Moment hierarchy for a Kitaev–Heisenberg–Γ-type model on a bond-depleted checkerboard lattice, K = (1, 1), J = 0.1, Γ = 1

Spins 1/2 with Pauli matrices σ = (X, Y, Z) sit on an infinite checkerboard lattice with 1/2 of its bonds removed. Its 2D cell has six sites (A1 to A6), and A5(−1,0) is A5 shifted by (−1,0) cells. Each cell's nine bonds form two symmetry classes:
class 1, K₁ = 1: x-bond A1–A6; y-bond A2–A3; z-bond A4–A5 (making dimers)
class 2, K₂ = 1: x-bonds A2–A4, A3–A5(−1,0); y-bonds A1–A4(−1,−1), A5–A6(0,1); z-bonds A1–A2, A3–A6(1,0) (making chains)
H = Σ K σᵞᵢσᵞⱼ + J Σ σᵢ·σⱼ + Γ Σ (σᵅᵢσᵝⱼ + σᵝᵢσᵅⱼ) counts each bond once, with J = 0.1 and Γ = 1. Here γ is the bond's own axis, and α and β are the other two. Bound the ground-state energy per site, e.

Bounds and proved ranges are rounded outwards (lower ends down, upper ends up). Gaps and percentages come from the printed numbers.

Let k₁, k₂ be the means of ⟨σᵞσᵞ⟩ over each class, c₁, c₂ those of ⟨σ·σ⟩ over each class and g₁, g₂ those of ⟨σᵅσᵝ + σᵝσᵅ⟩ over each class. Then e = 0.5 k₁ + k₂ + 0.05 c₁ + 0.1 c₂ + 0.5 g₁ + g₂. A symmetry that permutes the bonds' axes permutes X, Y and Z with them, by a rotation that includes time reversal if the permutation is odd. One bond is diagonal in Bell states, with levels −1.3, −0.9, −0.9, 3.1. Term by term, e ≥ −(3/2) × 1.3 = −1.9500.

Any state bounds e from above. These repeat a unit along the given cell vectors, perhaps with commuting or disjoint gates on top, so that interval arithmetic can evaluate them on the infinite lattice.
optimized unit | repeated by | e ≤
twelve unentangled spins | (1,0) (1,−2) | −1.65 + 10⁻⁶
twelve spins with 18 commuting gates exp(−iθSᶻSᶻ), one a bond, in local axes | (1,0) (1,−2) | −1.6567
one 13-site and one 11-site cluster | (2,0) (1,−2) | −1.6549
one 13-site and one 11-site cluster joined by five 4-site and two 2-site gates | (2,0) (1,−2) | −1.6571

The matrix ⟨P†Q⟩ over any list of operators is positive semidefinite in every state. A ground state averaged over symmetries keeps its energy, so entries can be equated under translations and 6 point operations, and many vanish or coincide by spin symmetries and time reversal. Optimizing over the remaining entries, or moments, is a semidefinite program, whose dual certificate is verified in interval arithmetic. The list is centred on A1, with 1 included, and reach is the sum of an operator's sites' distances from the centre, in bonds. For example, with A1, A6, A4(−1,−1), A2 as sites 0 to 3, the matrix's real part includes
P \ Q | X₀ | X₁ | X₂ | iZ₀Y₃ | iZ₀Z₁
X₀ | 1 | k₁ | ⟨X₀X₂⟩ | ⟨X₀X₂⟩ | (1/2)g₁
X₁ | k₁ | 1 | ⟨X₁X₂⟩ | 0 | (1/2)g₁
X₂ | ⟨X₀X₂⟩ | ⟨X₁X₂⟩ | 1 | 0 | 0
iZ₀Y₃ | ⟨X₀X₂⟩ | 0 | 0 | 1 | ⟨Z₁Y₃⟩
iZ₀Z₁ | (1/2)g₁ | (1/2)g₁ | 0 | ⟨Z₁Y₃⟩ | 1

rung | operators added (how many) | moments | e ≥ | relative gap to −1.6571 | seconds
1 | X, Y, Z to reach 1 (12); H's own bond strings to reach 1 (15) | 42 | −1.6753 | 1.1% | <0.1
2 | X, Y, Z to reach 2 (30) | 189 | −1.6732 | 0.97% | <0.1
3 | other Pauli strings on bonds to reach 1 (12) | 189 | −1.6645 | 0.45% | <0.1
4 | products of spins two steps apart to reach 2 (81) | 1251 | −1.6611 | 0.24% | 1
5 | three-spin products to reach 2 (81) | 1251 | −1.6588 | 0.10% | 1
6 | H's own bond strings to reach 3 (45) | 2901 | −1.6584 | 0.078% | 9
Three-spin products live on connected triples.

Starting from rung 5's −1.6588, each group of operators is either dropped or extended by one shell, and the extensions' gains were used to choose rung 6:
operators | e ≥ if dropped | next reach (how many) | moments | e ≥ if extended
X, Y, Z | −1.6588 | not run | – | –
H's own bond strings | −1.6589 | 3 (45) | 2901 | −1.6584
other Pauli strings on bonds | −1.6589 | 3 (36) | 2523 | −1.6584
products of spins two steps apart | −1.6628 | not run | – | –
three-spin products | −1.6611 | not run | – | –
Dropping products of spins two steps apart costs most, 0.004 or 235% of that rung's gap. Adding other Pauli strings on bonds gained 0.0087 at first, but only 0.0001 of that is lost by dropping them now.

Rung 6 raises the −1.9500 found by hand to −1.6584, with a separate certificate that isn't printed. So −1.6584 ≤ e ≤ −1.6571. Diagonalizing 12 sites with periods (1,0) (1,−2) gives an uncertified −1.6572. Minimizing and maximizing a mean under rung 5 and e ≤ −1.6571 bounds it too.
symmetry-averaged mean | rung 6, uncertified | best trial state | proved range
k₁ | −0.369 | −0.364 | −0.472 to −0.275
k₂ | −0.370 | −0.363 | −0.421 to −0.318
c₁ | −1.105 | −1.091 | not run
c₂ | −1.106 | −1.089 | not run
g₁ | −0.626 | −0.632 | not run
g₂ | −0.625 | −0.633 | −0.678 to −0.572

At other values of Γ, rung 5 and a state with commuting gates, its repeating unit and angles chosen afresh for each row, give these bounds, beside some of the rung's uncertified means:
Γ | e ≥ | e ≤ | relative gap | g₁ | g₂
0.25 | −1.1256 | −1.0371 | 8.5% | −0.22 | −0.22
0.5 | −1.2502 | −1.2166 | 2.8% | −0.43 | −0.43
0.75 | −1.4369 | −1.4266 | 0.72% | −0.55 | −0.55
1.25 | −1.9003 | −1.9001 | 0.011% | −0.66 | −0.66
1.5 | −2.1532 | −2.1523 | 0.042% | −0.69 | −0.69
2 | −2.7385 | −2.6729 | 2.5% | −0.90 | −0.90